Using the spin of an open shell in a 2-RDM bound: 5 electrons in 6 orbitals of the radical cation of spiropentane with its C5–H13 bond stretched to 1.50 Å

C₅H₈⁺, the radical cation of spiropentane (SMILES C1CC12CC2, with its heavy atoms numbered from the left), with its C5–H13 bond stretched from 1.08 to 1.50 Å. We keep 5 electrons in 6 localized ROHF/6-31G orbitals of the doublet, and freeze the other 32. Filled in the mean field: 1 = σ(C3–C4), 2 = σ(C5–H13). Half filled: 3 = p(C3). Empty: 4 = σ*(C2–C3), 5 = σ*(C3–C4), 6 = σ*(C5–H13).

H = Σ h_pq E_pq + ½ Σ (pq|rs)(E_pq E_rs − δ_qr E_ps), where E_pq = a_p†a_q + b_p†b_q, and a and b annihilate up and down electrons. Our bounds are for this finite model, defined by these rounded integrals, with h_pq = h_qp, (pq|rs) = (qp|rs) = (rs|pq) and all others zero. Repulsion integrals under 8 were replaced by their mean field. All energies are in millihartree.
h11 = −2456, h22 = −2039, h33 = −1968, h44 = −1248, h55 = −1561, h66 = −1552, h12 = 57, h13 = 43, h14 = −119, h15 = −109, h16 = −5, h23 = 14, h24 = 12, h26 = −164, h34 = −125, h35 = 24, h36 = 3, h45 = 73, h46 = 44, h56 = −7
(11|11) = 594, (11|22) = 245, (11|33) = 434, (11|44) = 405, (11|55) = 566, (11|66) = 242, (22|22) = 568, (22|33) = 247, (22|44) = 217, (22|55) = 253, (22|66) = 553, (33|33) = 429, (33|44) = 423, (33|55) = 421, (33|66) = 243, (44|44) = 619, (44|55) = 378, (44|66) = 211, (55|55) = 619, (55|66) = 248, (66|66) = 584
(13|13) = 46, (14|14) = 39, (15|15) = 119, (26|26) = 162, (34|34) = 43, (35|35) = 41, (45|45) = 19
(11|12) = −18, (11|13) = −43, (11|14) = 58, (11|15) = 43, (11|16) = 15, (11|23) = −8, (11|24) = −11, (11|26) = 49, (11|34) = 46, (11|45) = 20, (22|14) = 16, (22|16) = −14, (22|23) = 11, (22|24) = 18, (22|26) = 17, (22|34) = 16, (33|12) = −10, (33|14) = 24, (33|15) = 65, (33|16) = 10, (33|23) = −9, (33|24) = −8, (33|26) = 48, (33|34) = 38, (33|35) = −37, (33|45) = 11, (44|13) = 25, (44|14) = −25, (44|15) = 90, (44|16) = 15, (44|24) = −15, (44|26) = 30, (44|34) = −8, (44|35) = −52, (44|36) = 13, (44|45) = 11, (55|12) = −17, (55|13) = −68, (55|14) = 55, (55|15) = −8, (55|16) = 12, (55|24) = −8, (55|26) = 50, (55|34) = 53, (55|35) = 8, (55|45) = 11, (55|46) = 8, (66|14) = 16, (66|16) = −17, (66|23) = 11, (66|24) = 18, (66|26) = −17, (66|34) = 16
(12|26) = −9, (13|15) = 24, (13|34) = −13, (13|45) = 12, (14|15) = 10, (14|26) = 8, (14|34) = 23, (14|45) = 16, (15|34) = 16, (15|35) = −52, (15|45) = 16, (26|46) = 10, (34|35) = −11

How cheaply can we narrow the window on the energy E of the lowest doublet, and how much comes from its spin alone? The variational 2-RDM (two-electron reduced density matrix) lower bound, or bootstrap, is a semidefinite program. Its unknowns are the one- and two-body moments (expectation values), and it minimizes ⟨H⟩ under conditions that the true state meets. The moments that it finds, the minimizer, need not be those of any state. They can be taken real, and averaged over spin rotations. For an open shell, averaging over rotations makes the program smaller but the bound weaker. We start with the sum rules ⟨N⟩ = 5, ⟨E_pq N⟩ = 5⟨E_pq⟩ and ⟨S²⟩ = ¾, and with ⟨O†O⟩ ≥ 0 for every O that removes two electrons (the P condition), adds two (Q) or moves one (G). Our plan from the start is to take the state with Sz = S in place of the average over rotations. In the first step we compare that with some cheap conditions, and then we set a target for the gap. At each later step we try further conditions, going on to larger ones, up to a limit, if none gains much. We shortlist them by their results, and from that list keep the cheapest that meets the target, or else the cheapest that gains at least nine tenths as much as the best.

For orbital 1, say, α1 = a1†a1, β1 = b1†b1, α1′ = 1 − α1, n1 = E11, m1 = 2 − n1, q1 = n1 − 1, S1 is its spin, and z1 and s1 project on zero and single occupation. A configuration lists the number of electrons in each orbital. The upper bound comes from a trial state, here the lowest doublet eigenvector, at −7538.378. Its main configurations, with their weights rounded down, are 221000 96.6%, 201002 2.5%, 021020 0.41%, 120020 0.12%, 022010 0.03%, 021200 0.02%. Numbers are computed in floating point unless they are called proved. Proved bounds are rounded outwards. Unproved energies and gains can be off by 1 in their last digit, as we round them so that they add up. Working uses the printed numbers, an expectation value given without working uses the unrounded moments, and a 0 may be a small number rounded.

Step 1. P, Q and G give −7539.721, which leaves a gap of 1.343. We show a few of the moments, rounded, in units of 10⁻⁵. We mostly pick ones that differ a lot from the trial state's, or that a test below depends on.
moment | meaning | trial state | minimizer
S1·S3 | spin correlation of σ(C3–C4) and p(C3) | −15 | 33
S2·S3 | spin correlation of σ(C5–H13) and p(C3) | 0 | −939
S3·S6 | spin correlation of p(C3) and σ*(C5–H13) | 0 | 986
S4·S6 | spin correlation of σ*(C2–C3) and σ*(C5–H13) | −4 | −1
E41² | a pair from σ(C3–C4) to σ*(C2–C3) | −3325 | −4696
E32m2 | an electron from σ(C5–H13) to p(C3), times holes in σ(C5–H13) | −57 | 200
E51E53 | electrons from σ(C3–C4) to σ*(C3–C4) and from p(C3) to σ*(C3–C4) | 3693 | 4283
Against the trial state, the minimizer changes the terms of H that move no electrons by +1.83. Among the others, it saves most on moving two electrons from σ(C3–C4) and p(C3) to σ*(C3–C4) (−0.61), then a pair from σ(C3–C4) to σ*(C2–C3) (−0.53), then an electron from σ(C3–C4) to σ*(C2–C3) (−0.35).

In this step we search separately for inequalities that involve the total spin, and reserve up to two numbered tests for them, even if other kinds of test promise more. To find the other numbered tests, we scan thousands of simple inequalities and equations at the minimizer, and pick a few that it breaks, favouring short ones with a large estimated gain. For contrast, we sometimes add one that it meets.

(1) While σ*(C5–H13) holds one electron, the other orbitals have spin 0 or 1, to make ½ in all. Then S6·S = ½(S² + S6² − (S − S6)²) is ¾ or −¼. So S6·S ≤ ¾ s6.
⟨S6·S⟩ = ⟨¾ s6 + S1·S6 + S2·S6 + S3·S6 + S4·S6 + S5·S6⟩ = ¾(51) + (−1) + (−23) + 986 + (−1) + 1 ≈ 1000
⟨¾ s6 − S6·S⟩ = ¾(51) − 1000 ≈ −962, which is impossible. The trial state gives 17.2.

(2) While p(C3) holds one electron, the other orbitals have spin 0 or 1, to make ½ in all. Then S3·S = ½(S² + S3² − (S − S3)²) is ¾ or −¼. So S3·S ≤ ¾ s3.
⟨S3·S⟩ = ⟨¾ s3 + S1·S3 + S2·S3 + S3·S4 + S3·S5 + S3·S6⟩ = ¾(99735) + 33 + (−939) + (−31) + 5 + 986 ≈ 74855
⟨¾ s3 − S3·S⟩ = ¾(99735) − 74855 ≈ −54, which is impossible. The trial state gives 26.2. Mixing in 54/80.2 ≈ 67% of the trial state would repair it, so alone it can close at most that much of the gap.

Erdahl's T1 condition is ⟨O†O + OO†⟩ ≥ 0 for any sum O of products of three annihilators. The three-body terms cancel.
(3) This tests the amplitude for moving an electron from σ(C5–H13) to p(C3) with the T1 operators u = a2b2a6 and v = a2b3a6, writing (u,v) for ⟨u†v + vu†⟩.
(u,u) = ⟨α2β2α6 + α2′β2′α6′⟩ = ⟨½ n6 + z2 − ½ m2n6⟩ = ½(5304) + 2640 − ½(10562) = 11
(v,v) = ⟨α2β3α6 + α2′β3′α6′⟩ = ⟨¼ m2 + ¼ n6 − ¼ m2q3 − ¼ m2n6 + ¼ q3n6 − ⅓ S2·S3 + ⅓ S2·S6 − ⅓ S3·S6⟩ = ¼(5390) + ¼(5304) − ¼(−79) − ¼(10562) + ¼(−131) − ⅓(−939) + ⅓(−23) − ⅓(986) ≈ −3.3, which is already impossible
(u,v) = ⟨−b3†b2α2′ + b3†b2α6⟩ = ⟨−½ E32m2 + ⅓ E32n6 + ⅙ E62E36⟩ = −½(200) + ⅓(−176) + ⅙(41) ≈ −152
For O = u + v, (O,O) = 11 + (−3.3) + 2(−152) ≈ −296, which is impossible. The trial state gives 7.3.

T2 is like T1, but for products of a creator followed by two annihilators. T2′ extends T2 by letting each of its two squares add its own single annihilators, on any of the same orbitals, to O. Braces limit O to some orbitals. Three sets in braces give the orbitals for each of O's three factors. Doublet or quartet limits O to that spin.
A condition's cost is its number of Lagrange multipliers: one for an equation or inequality, and r(r + 1)/2 for each spin block with r rows, which makes 2034 for P, Q and G. Its least eigenvalue is that of its matrix at the current minimizer, in the moments' units, with a row for each distinct product of operators. Its gain is the rise in the bound when we add it and solve again.
Instead of averaging over rotations, we can take the member |ψ⟩ of the multiplet with Sz = S. Its up and down moments are then separate unknowns, the sum rules say that N↑ − 3, N↓ − 2 and S₊ = Σ a_p†b_p annihilate it, and each block has one change in Sz instead of one spin.
To search for good orbitals for a type of condition, we estimate the gains of many choices, solve with up to three of the most promising, and list the best. Other candidates may just take the orbitals of a numbered test. In all we solve with 17 conditions, and list 10.
condition | cost | least eigenvalue | gain
(1) alone | 1 | – | 0.025
(2) alone | 1 | – | 0.008
(3) with any coefficients | 3 | −148 | 0.060
(1) for every choice of orbitals | 6 | – | 0.034
(2) for every choice of orbitals | 6 | – | 0.034
T1 on {1,3,4,5} | 220 | −165 | 0.443
quartet T2 on {1,2,3,4,5} | 1275 | −586 | 0.713
T2′ on {1,2,3,5,6}†{2,3,6}{2,3,6} | 1660 | −1345 | 0.173
T2 on {1,3,4,5}†{1,4,5}{3,4,5} | 1896 | −269 | 0.865
P, Q and G for Sz = S | 5772 | – | 1.058
Taking Sz = S gains most in this table, but we put a low cap on the others' cost. Adding all of T1 instead would gain 0.805 at a cost of 2695. As planned, we take Sz = S from now on, and the gap falls to 0.285. We set a target of 0.05.

Step 2.
moment | meaning | trial state | minimizer
m2n5 | holes in σ(C5–H13) times electrons in σ*(C3–C4) | 64 | 2063
m2n6 | holes in σ(C5–H13) times electrons in σ*(C5–H13) | 10478 | 10524
α2 − β2 | spin density of σ(C5–H13) | 1 | 68
α3 − β3 | spin density of p(C3) | 99739 | 99686
E41E62 | electrons from σ(C3–C4) to σ*(C2–C3) and from σ(C5–H13) to σ*(C5–H13) | −1532 | −2460

The negative eigenvalues of the whole T1 matrix, over spin orbitals, add up to −2785 in those units, with most weight on products of the orbitals 225 (28%), 166 (23%), 256 (4%) and 156 (4%). Those of T2 add up to −17544, led by 6†25 (17%), 2†16 (16%), 6†26 (5%) and 1†22 (4%).

(4) In a doublet, the spins of σ(C5–H13) and σ*(C5–H13) are correlated equally along every axis, since S2·S6 − 3 S2z S6z has spin 2, which can't couple ½ to ½.
⟨S2·S6 − 3 S2z S6z⟩ = ⟨½ α2′α6 − ½ β2′α6 − ½ α2′β6 − a2†b6†b2a6 + ½ β2′β6⟩ = ½(2636) − ½(2638) − ½(2619) − 10 + ½(2630) = −5.5, which is impossible.

(5) X = m2 − n6, or 2 less the electrons in σ(C5–H13) and σ*(C5–H13), takes integer values, so X² ≥ X.
⟨X⟩ = ⟨m2 − n6⟩ = 5359 − 5285 = 74
⟨X²⟩ = ⟨α2′ + β2′ + α6 + β6 + 2 α2′β2′ − 2 α2′α6 − 2 β2′α6 − 2 α2′β6 − 2 β2′β6 + 2 α6β6⟩ = 2646 + 2713 + 2654 + 2632 + 2(2616) − 2(2636) − 2(2638) − 2(2619) − 2(2630) + 2(2615) = 61
⟨½X(X − 1)⟩ = ½(61) − ½(74) = −6.5, which is impossible. The trial state gives 7.1. So alone it can close at most 6.5/13.6 ≈ 48% of the gap.

(6) An orbital that is empty or doubly occupied acts as a spin ½ (Anderson's pseudospin), which adding a pair flips. W = ¼[(n2 − 1)(n3 − 1) + (E23² + E32²)] is a product of the pseudospins of σ(C5–H13) and p(C3). It is ¼ or −¾ if neither is singly occupied, and otherwise 0. So W ≤ ¼(1 − s3).
⟨¼(1 − s3) − W⟩ = ⟨½ − ¼ α2′ − ¼ β2′ − ½ α3 − ½ β3 + ¼ α2′α3 + ¼ β2′α3 + ¼ α2′β3 + ¼ β2′β3 + ½ α3β3 − a3†b3†b2a2⟩ = 50000 − ¼(2646) − ¼(2713) − ½(99785) − ½(98) + ¼(2508) + ¼(2534) + ¼(27) + ¼(79) + ½(61) − 3 ≈ 33, so it holds. The trial state gives 85.

We can ask that a few orbitals have a positive reduced density matrix, with only the electron numbers and spins that the other orbitals can complete. Its higher moments are new unknowns, shared with any other condition on those orbitals. Spin-resolved P, Q and G count only the part of O|ψ⟩ whose spin equals its Sz = M ≥ 0. With O′ = [S₊, O] and O″ = [S₊, O′], its squared norm is ⟨O†O⟩ − ⟨O′†O′⟩/(2M + 2) + ⟨O″†O″⟩/(2(2M + 2)(2M + 3)). The quadrupole sum rules say that all two-body operators of spin 2 have zero expectation in a doublet.
We solve with 16 conditions, and list 11.
condition | cost | least eigenvalue | gain
(5) alone | 1 | – | 0.003
(6) alone | 1 | – | 0.000
density matrix of {2,6} | 26 | – | 0.003
T2 on {3,5} | 116 | −11 | 0.003
quadrupole sum rules | 120 | – | 0.049
density matrix of {1,2,6} | 218 | – | 0.080
T1 on {1,3,4,5} | 620 | −54 | 0.117
spin-resolved Q | 786 | −18 | 0.022
spin-resolved P | 786 | −24 | 0.020
T2 on {1,2,6}†{2,6}{1,2,6} | 1212 | −651 | 0.053
spin-resolved G | 3294 | −48 | 0.119
We keep T1 on {1,3,4,5}, and the gap falls to 0.168.

Step 3.
moment | meaning | trial state | minimizer
m1m2 | holes in σ(C3–C4) times holes in σ(C5–H13) | 72 | 1965
m2n5 | holes in σ(C5–H13) times electrons in σ*(C3–C4) | 64 | 1983
α2 − β2 | spin density of σ(C5–H13) | 1 | 18
α3 − β3 | spin density of p(C3) | 99739 | 99715
E51² | a pair from σ(C3–C4) to σ*(C3–C4) | −13060 | −13158

The negative eigenvalues of T1 add up to −2179, led by 225 (33%), 166 (31%), 366 (4%) and 156 (3%). Those of T2 add up to −14553, led by 6†25 (19%), 2†16 (19%), 6†26 (6%) and 1†22 (5%).

(7) This tests the amplitude for moving a pair from σ(C5–H13) to σ*(C5–H13) with the T2 operators u = a1†a2b2 and v = a1†a6b6.
(u,u) = ⟨α1′α2β2 + α1α2′β2′⟩ = ⟨α1′ − α1′α2′ − α1′β2′ + α2′β2′⟩ = 527 − 441 − 445 + 2623 = 2264
(v,v) = ⟨α1′α6β6 + α1α6′β6′⟩ = ⟨1 − α1′ − α6 − β6 + α1′α6 + α1′β6 + α6β6⟩ = 100000 − 527 − 2646 − 2634 + 443 + 435 + 2620 = 97691
(u,v) = ⟨a6†b6†b2a2⟩ = −15952
For O = 6u + v, (O,O) = 36(2264) + 97691 + 12(−15952) = −12229, which is impossible. The trial state gives 17246. So alone it can close at most 12229/29475 ≈ 41% of the gap.

We solve with 14 conditions, and list 10.
condition | cost | least eigenvalue | gain
(7) alone | 1 | – | 0.008
T2 on {1,2} | 116 | 13 | 0.000
quadrupole sum rules | 120 | – | 0.017
density matrix of {1,2,6} | 218 | – | 0.072
T1 on {2,6}{2,6}{1,3,4,6} | 318 | −408 | 0.051
T1 on {1,2,4,6} | 620 | −350 | 0.048
spin-resolved Q | 786 | −3.0 | 0.003
spin-resolved P | 786 | −10 | 0.007
T2 on {1,2,6}†{2,6}{1,2,6} | 1212 | −659 | 0.057
spin-resolved G | 3294 | −19 | 0.031
We keep the density matrix of {1,2,6}, and the gap falls to 0.096.

Step 4. The unit is now 10⁻⁶.
moment | meaning | trial state | minimizer
m2q3 | holes in σ(C5–H13) times excess electrons in p(C3) | −71 | −1849
q3n6 | excess electrons in p(C3) times electrons in σ*(C5–H13) | −122 | −1929
α2 − β2 | spin density of σ(C5–H13) | 10 | 166
α3 − β3 | spin density of p(C3) | 997385 | 997206
E61E42 | electrons from σ(C3–C4) to σ*(C5–H13) and from σ(C5–H13) to σ*(C2–C3) | 8296 | 12503
Against the trial state, the minimizer changes the terms of H that move no electrons by +0.241. Among the others, it saves most on moving two electrons from σ(C3–C4) and σ(C5–H13) to σ*(C2–C3) and σ*(C5–H13) (−0.058), then an electron from σ*(C2–C3) to σ*(C5–H13) (−0.035), then a pair from σ(C5–H13) to σ*(C5–H13) (−0.034).

The negative eigenvalues of T1 add up to −8285, led by 356 (20%), 124 (13%), 125 (9%) and 156 (6%). Those of T2 add up to −35155, led by 3†12 (6%), 1†36 (5%), 2†36 (5%) and 6†24 (5%).

(8) X = β1′ + α3 + α6 − 1 takes integer values, so X(X − 1) ≥ 0.
⟨½X(X − 1)⟩ = ⟨1 − β1′ − α3 − α6 + β1′α3 + β1′α6 + α3α6⟩ = 1000000 − 6945 − 998010 − 26444 + 5112 + 423 + 25345 = −519, which is impossible. The trial state gives 240.

(9) In a doublet, the spins of σ(C3–C4) and σ*(C2–C3) are correlated equally along every axis, since 3 S1z S4z − S1·S4 has spin 2, which can't couple ½ to ½.
⟨3 S1z S4z − S1·S4⟩ = ⟨−½ α1′α4 + ½ β1′α4 + ½ α1′β4 + a1†b4†b1a4 − ½ β1′β4⟩ = −½(521) + ½(752) + ½(316) + (−34) − ½(522) = −21.5, which is impossible.

We solve with 16 conditions, and list 12.
condition | cost | least eigenvalue | gain
(8) for every choice of orbitals | 60 | – | 0.002
quadrupole sum rules | 120 | – | 0.013
density matrix of {2,4,6} | 218 | – | 0.012
density matrix of {1,3,6} | 218 | – | 0.004
T1 on {2,3,4,6} | 620 | −367 | 0.013
spin-resolved Q | 786 | −26 | 0.001
spin-resolved P | 786 | −186 | 0.007
T2 on {1,2,6}†{2,6}{1,2,6} | 1212 | 23 | 0.000
T2 on {1,2,3,4,6}†{6}{2,3,6} | 1370 | −545 | 0.006
T2 on {2,4,6} | 1422 | −424 | 0.005
T1 on {4,6}{1,2,3}{2,3,4,6} | 1496 | −302 | 0.023
spin-resolved G | 3294 | −204 | 0.028
The last addition has cut the gain of T2 on {1,2,6}†{2,6}{1,2,6} from 0.057 to 0.000. We keep spin-resolved G, and the gap falls to 0.068.

Step 5.
moment | meaning | trial state | minimizer
m2q3 | holes in σ(C5–H13) times excess electrons in p(C3) | −71 | −1200
n4n6 | electrons in σ*(C2–C3) times electrons in σ*(C5–H13) | 188 | 1385
α2 − β2 | spin density of σ(C5–H13) | 10 | 104
α3 − β3 | spin density of p(C3) | 997385 | 997261
E61E42 | electrons from σ(C3–C4) to σ*(C5–H13) and from σ(C5–H13) to σ*(C2–C3) | 8296 | 11888

The negative eigenvalues of T1 add up to −4602, led by 356 (15%), 124 (12%), 125 (8%) and 126 (5%). Those of T2 add up to −20407, led by 6†26 (5%), 3†12 (4%), 1†36 (4%) and 6†24 (4%).

(10) This tests the amplitude for moving an electron from σ(C5–H13) to σ*(C2–C3) with the T2 operators u = a4†b2b6 and v = a2†b2b6.
(u,u) = ⟨β2α4′β6 + β2′α4β6′⟩ = ⟨β6 + β2′α4 − β2′β6 − α4β6⟩ = 26311 + 552 − 26298 − 514 = 51
(v,v) = ⟨α2′β2β6 + α2β2′β6′⟩ = ⟨β2′ − α2′β2′ + α2′β6 − β2′β6⟩ = 26455 − 26207 + 26194 − 26298 = 144
(u,v) = ⟨a4†a2β2′ − a4†a2β6⟩ = 37 − (−108) = 145
For O = 2u − v, (O,O) = 4(51) + 144 − 4(145) = −232, which is impossible. The trial state gives 68.

We solve with 25 conditions, and list 12. From a long list like this one we also drop some at random, but never the best of all.
condition | cost | least eigenvalue | gain
(10) with any coefficients | 3 | −54 | 0.001
quadrupole sum rules | 120 | – | 0.006
density matrix of {1,4,5} | 218 | – | 0.010
T1 on {2,3,4,6} | 620 | −153 | 0.009
spin-resolved P | 786 | −31 | 0.003
spin-resolved Q | 786 | −18 | 0.000
T1 on {2,6}{2,3,6}{1,2,4,6} | 926 | −195 | 0.012
T2 on {2,4,6} | 1422 | −256 | 0.004
T1 on {6}{1,2,3,4}{1,2,3,4,5,6} | 1592 | −372 | 0.013
T1 on {1,3,4,5,6} | 2660 | −382 | 0.016
T2 on {1,2,3,4,6}†{2,6}{1,2,4,6} | 7960 | −384 | 0.014
all of T1 | 8610 | −421 | 0.042
We keep all of T1, and the gap falls to 0.026.

That meets the target. All three spin-resolved conditions and the quadrupole sum rules, in place of our additions, would leave 0.142. Leaving out each addition in turn would lose 0.000, 0.030, 0.005 and 0.042. So spin-resolved G, the costliest that the target can spare, could now be dropped, which would save 3294 and leave a gap of 0.031. For comparison, P, Q and G for Sz = S would leave 0.062 with all of T1 at a cost of 8610, or 0.000 with all of T2′ at a cost of 109632.

For the conditions that we kept, the Lagrange multipliers write H as a constant plus terms with nonnegative expectation values (a sum-of-squares certificate, too long to print). Rounding them and the trial state, checking in exact arithmetic and rounding the result outwards proves −7538.404 ≤ E ≤ −7538.378.
Evaluating the certificate in the trial state shows where the remaining gap is, rounded so as to add up: 0.003 in P, 0.001 in G, 0.002 in the density matrix of {1,2,6}, 0.013 in spin-resolved G and 0.007 in all of T1. The other conditions have under 0.001 each.